A renormalized lower bound for the spin-1 Heisenberg chain with single-ion anisotropy

Each site n ∈ ℤ has a spin Sₙ of length 1 (ħ = 1), and

H = Σₙ [−Sₙ·Sₙ₊₁ + 0.5 (Sᶻₙ)²].

Bound the ground-state energy per site, e, by consistent marginals that a matrix-product tensor compresses.

Bounds are rounded outwards (lower ones down, upper ones up). Gaps come from the printed numbers.

Take the matrix-product state with A(+) = [[−11, −6], [6, −6]], A(0) = [[20, 0], [0, 14]] and A(−) = [[−11, 6], [−6, −6]]. On the entries 11, 12, 22 of a symmetric M, its transfer map M → ΣAMAᵀ is [[642, 0, 72], [0, 340, 0], [72, 0, 268]], with leading eigenvalue 455 + √40153 ≈ 655.38. Contracting with the fixed point [[0.843, 0], [0, 0.157]] (shown rounded) on both sides gives ⟨Sₙ·Sₙ₊₁⟩ = 0.9780 and ⟨(Sᶻₙ)²⟩ = 0.4001, so e ≤ −0.7779. Bond dimension χ = 48 gives e ≤ −0.7802. The best product state found has −0.7656, which puts the correlation energy at about 0.0146. Gaps to −0.7802, in brackets below, are fractions of that.

Minimizing the energy over density matrices of a window whose left and right marginals agree gives e ≥ −0.851 on 2 sites (485%), −0.817 on 3 (252%), −0.803 on 4 (156%) and −0.796 on 5 (108%), the last in 0.2 s.

Beyond four sites, keep only ω = (1⊗W⊗1)ρ(1⊗W⊗1)ᵀ, of side 9χ², where W sends the inner spins to the product of their matrices: ++ → [[85, 102], [−102, 0]], +0 → [[−220, −84], [120, −84]], +− → [[157, −30], [−30, 72]], 0+ → [[−220, −120], [84, −84]], 00 → [[400, 0], [0, 196]], 0− → [[−220, 120], [−84, −84]], −+ → [[157, 30], [30, 72]], −0 → [[−220, 84], [−120, −84]], −− → [[85, −102], [102, 0]], and so on. If R and L multiply in one more spin's matrix on the right and on the left, the next length's ω′ ⪰ 0 has tr_right ω′ = (1⊗R)ω(1⊗R)ᵀ and tr_left ω′ = (L⊗1)ω(L⊗1)ᵀ. The state is also averaged over rotations about z and the rotation by π about x, which the four-site ρ must respect. The true state meets all these conditions whatever the tensor, so each entry below is a lower bound on e. A column ends when it stalls, closes the gap or reaches a preset length.

sites | side of ρ | the tensor above | a χ = 3 tensor with energy −0.7797
6 | 729 | −0.792 (81%), 0.2 s | −0.792 (81%), 2 s
8 | 6561 | −0.7871 (47%), 0.2 s | −0.7867 (45%), 3 s
12 | 3¹² | −0.7842 (27%), 0.4 s | −0.7833 (21%), 7 s
16 | 3¹⁶ | −0.7833 (21%), 0.6 s | −0.7822 (14%), 10 s
24 | 3²⁴ | −0.7828 (18%), 1 s | −0.7814 (8.2%), 19 s
32 | 3³² | −0.7827 (17%), 2 s | not run

Compression leaves a gap of 0.0012 at best in this table, 13 times smaller than the 0.0158 of five full sites. A random χ = 2 tensor gives −0.791 (74%) on 12 sites. Altogether −0.7814 ≤ e ≤ −0.7802. The lower bound comes from the table's entry for 24 sites and χ = 3, and the upper from the state with χ = 48, by separate certificates that are not printed.

uncertified mean | optimum on 24 sites, χ = 3 | a trial state of large χ
Sₙ·Sₙ₊₁ | 0.9789 | 0.9786
(Sᶻₙ)² | 0.3952 | 0.3966